Quantum bond vibrations in the dication of corannulene, C₂₀H₁₀²⁺

In a Su–Schrieffer–Heeger model without Coulomb terms, 18 π electrons in all, each of spin ½, move on 20 carbon atoms, bonded along 1–2–3–4–5–6–7–8–9–10–11–12–13–14–15–16–17–18–19–20–12, 1–15, 3–17, 6–18, 9–19, 16–20. The one-electron matrix h has −t on each of the 25 bonds, and each t is the coordinate of its own untruncated oscillator, with the potential (t − 1)²/κ and the quantum ω. In units of an unstrained bond's hopping, κ = 1 and ω = 0.1. Enclose the ground energy E, counted from the free oscillators' zero-point energy.

Bounds are rounded outwards (lower ones down, upper ones up), and both terms of a bond's energy are rounded so as to lower it. The tables' gaps come from the printed numbers.

At t = 1, det(x + h) = (x + 1)(x³ − 3x² − x + 5)(x⁴ − x³ − 3x² + x + 1)²(x⁴ + 2x³ − 4x² − 5x + 5)². The occupied Hückel levels are −2.675, −2.095, −2.095, −1.539, −1.467, −1.467, −0.777, −0.777, −0.738, which before rounding give −27.262. A Lewis structure that doubles 1–2, 3–17, 4–5, 6–18, 7–8, 9–19, 10–11, 12–20, 13–14, at t = 2, gives E ≤ −9·3 = −27.

At any geometry the electrons' energy is at least −tr|X| − 2μ, with X = h − μ, and tr|X| ≤ tr(A + XA⁻¹X)/2 for every matrix A > 0. That is quadratic in the t's, so H lies above a set of softened harmonic oscillators. For μ = 0 and a diagonal A, each atom adds −A/2. A bond gains −ct², with c the mean of 1/A on its two atoms, and its ground energy is −c/(1 − κc) + (ω/2)(√(1 − κc) − 1).
A = 2.6, as in McClelland's bound, gives E ≥ −20·1.3 − 25(0.625 + 0.0108) = −41.895. Better, take A = 2.4 on the ten atoms with two bonds and 2.8 on the ten atoms with three bonds:
five bonds of type 2–2: c = 5/12, 1 − κc = 7/12, energy −0.7143 − 0.0119
ten bonds of type 2–3: c = 65/168, 1 − κc = 103/168, energy −0.6311 − 0.0109
ten bonds of type 3–3: c = 5/14, 1 − κc = 9/14, energy −0.5556 − 0.01
So E ≥ −(10·2.4 + 10·2.8)/2 − 5·0.7262 − 10·0.642 − 10·0.5656 = −41.707.

From above, relaxing the bonds to t = 1 + κp, with p the bond order, moves the levels to −4.04, −3.31, −3.20, −2.41, −2.33, −2.23, −1.43, −1.29, −1.28, at an elastic cost of 7.971. From the unrounded levels, that determinant gives E ≤ −35.083, and mixing in states with one phonon and one electron–hole pair gives E ≤ −35.212 (40 ms). The unrounded levels' HOMO–LUMO gap goes from 0 to 0.385. The tables give upper minus lower bound relative to the upper bound's gain over Hückel, here 7.950. The choice A = |X|, with μ at the Fermi level, makes the inequality exact at one geometry. At the relaxed one its diagonal is 2.13, 2.19, 2.44, 2.18, 2.13, 2.48, 2.13, 2.18, 2.44, 2.19, 2.13, 2.51, 2.00, 2.00, 2.51, 2.28, 2.38, 2.30, 2.38, 2.28. The first two rows are worked above, and the last bound is a separate certificate with a full matrix A.
A | E ≥ | gap
a number | −41.895 | 84%
by number of bonds | −41.707 | 82%
|X| with every t ≈ 1.54 | no bound: A is singular | undefined
|X| at the relaxed geometry | no bound: the oscillators are unstable | undefined
optimized (50 ms) | −36.161 | 12%

The optimized A leaves frequencies of 0.17 to 0.76 times ω. Against the determinant it loses 1.078, 41% of that in the potential's minimum and 59% in zero-point energy, while the phonon admixture gains 0.129. Uncertified:
bonds | relaxed t | mean t in the lower bound
1–2, 10–11 | 1.78 | 1.70
1–15, 11–12 | 1.44 | 1.51
2–3, 9–10 | 1.52 | 1.51
3–4, 3–17, 8–9, 9–19 | 1.50 | 1.51
4–5, 7–8 | 1.79 | 1.70
5–6, 6–7 | 1.43 | 1.51
6–18 | 1.71 | 1.51
12–13, 14–15 | 1.69 | 1.51
12–20, 15–16 | 1.46 | 1.51
13–14 | 1.34 | 1.70
16–17, 19–20 | 1.67 | 1.46
16–20 | 1.23 | 1.46
17–18, 18–19 | 1.36 | 1.46

one change | range of relaxed t | E ≥, relaxed A | E ≥, optimized A | E ≤ | gap
ω = 0.03 | as above | unstable | −35.690 | −35.125 | 7.2%
ω = 0.3 | as above | unstable | −37.264 | −35.412 | 23%
ω = 0.5 | as above | unstable | −38.177 | −35.572 | 31%
ω = 1 | as above | unstable | −40.138 | −35.883 | 49%
κ = 0.1 | 1.04 to 1.08 | unstable | −28.296 | −28.052 | 31%
κ = 0.2 | 1.08 to 1.16 | unstable | −29.206 | −28.839 | 23%
κ = 0.3 | 1.11 to 1.24 | unstable | −30.094 | −29.626 | 20%
κ = 1.2 | 1.25 to 1.96 | unstable | −37.893 | −36.823 | 11%
κ = 1.5 | 1.29 to 2.21 | unstable | −40.509 | −39.251 | 10%